Relaxation rate of a birth–death process with inflow

A count n = 0, 1, 2, … rises by one at rate b(n) = 12 (inflow) and falls by one at rate d(n) = 0.1n(n − 1) + 12 min(n, 3) (pairwise competition + service). Bound the generator's gap Δ, with no cut-off on n.

Bounds are rounded outwards (lower ones down, upper ones up), and the constant B in Hardy's inequality is rounded up. Percentages come from the printed bounds.

For any observable f, the differences f(n+1) − f(n) decay under a tridiagonal matrix whose row n is −d(n), a(n) = b(n) + d(n+1), −b(n+1). Constants drop out, so its lowest level is Δ. A positive trial vector with successive ratios v(n) gives Chen's Barta-type bound Δ ≥ inf κ(n), κ = a(n) − d(n)/v(n−1) − b(n+1)v(n).
With v = 1, κ = 0.2n for n ≥ 3, and runs 12, 12.2, 12.4, 0.6, 0.8, 1, …. Its least value is at n = 3, so Δ ≥ 3/5.
With v = 13/9, κ = (6n² + 33n + 1120)/195 for n ≥ 3, and runs 20/3, 10.56, 566/39, 6.528, 6.913, 287/39, …. Its least value is at n = 3, so Δ ≥ 6.52.

From π(n+1)/π(n) = b(n)/d(n+1), the equilibrium π runs 0.366, 0.366, 0.181, 0.059, 0.019, 0.0061, …, with median 1. Hardy's inequality gives Δ ≥ 1/(4B), where B is the largest product of a tail's probability and the resistance Σ1/(πb) between it and the median. From the unrounded π, the largest on each side are 1/b(0) = 1/12 for n = 0 and 0.269 × 0.228 for n ≥ 2. So Δ ≥ 1/(4 × 0.0834) ≥ 2.99.

To force κ ≥ x, take p(n) = b(n+1)v(n) from the pivots p(n) = a(n) − x − b(n)d(n)/p(n−1):
n | b | d | a | p at x = 9.1, rounded down | at 9.2, up
0 | 12 | 0 | 24 | 14.9 | 14.8
1 | 12 | 12 | 36.2 | 17.4 | 17.3
2 | 12 | 24.2 | 48.6 | 22.8 | 22.7
3 | 12 | 36.6 | 49.2 | 20.8 | 20.7
4 | 12 | 37.2 | 50 | 19.4 | 19.3
5 | 12 | 38 | 51 | 18.3 | 18.2
6 | 12 | 39 | 52.2 | 17.5 | 17.3
7 | 12 | 40.2 | 53.6 | 16.9 | 16.6
8 | 12 | 41.6 | 55.2 | 16.5 | 16
9 | 12 | 43.2 | 57 | 16.4 | 15.4
10 | 12 | 45 | 59 | – | 14.8
11 | 12 | 47 | 61.2 | – | 13.9
12 | 12 | 49.2 | 63.6 | – | 12
13 | 12 | 51.6 | 66.2 | – | 5.4
14 | 12 | 54.2 | 69 | – | −60.6
As p(9) ≥ (4/3)b(10), continue with v = 4/3. Then κ(10 + j) − 9.1 ≥ 0.025j² + 0.675j + 0.15 ≥ 0, so Δ ≥ 9.1. The pivot −60.6 shows that a finite block has a level at or below 9.2, so Δ ≤ 9.2.

The same two tests, with x optimized:
pivots kept | tail v | Δ ≥ | Δ ≤ | width over the best upper bound | seconds
2 | 5/3 | 7.23 | 16.7 | 103% | 0.03
5 | 16/9 | 8.29 | 11.2 | 32% | 0.02
7 | 14/9 | 9.00 | 9.93 | 10% | 0.03
10 | 4/3 | 9.1448 | 9.28 | 1.5% | 0.03
12 | 5/4 | 9.15134 | 9.176 | 0.27% | 0.03
15 | 6/5 | 9.15197 | 9.1531 | 0.012% | 0.03
17 | 8/7 | 9.15202 | 9.15211 | <0.001% | 0.03

So 9.15202 ≤ Δ ≤ 9.15211, a width of under 0.001% of the upper bound. Hardy reaches 33% of that bound, and v = 13/9 reaches 71%. The test function n has ⟨b⟩/Var n ≈ 12.0/1.13, about 1.16 times that bound (uncertified).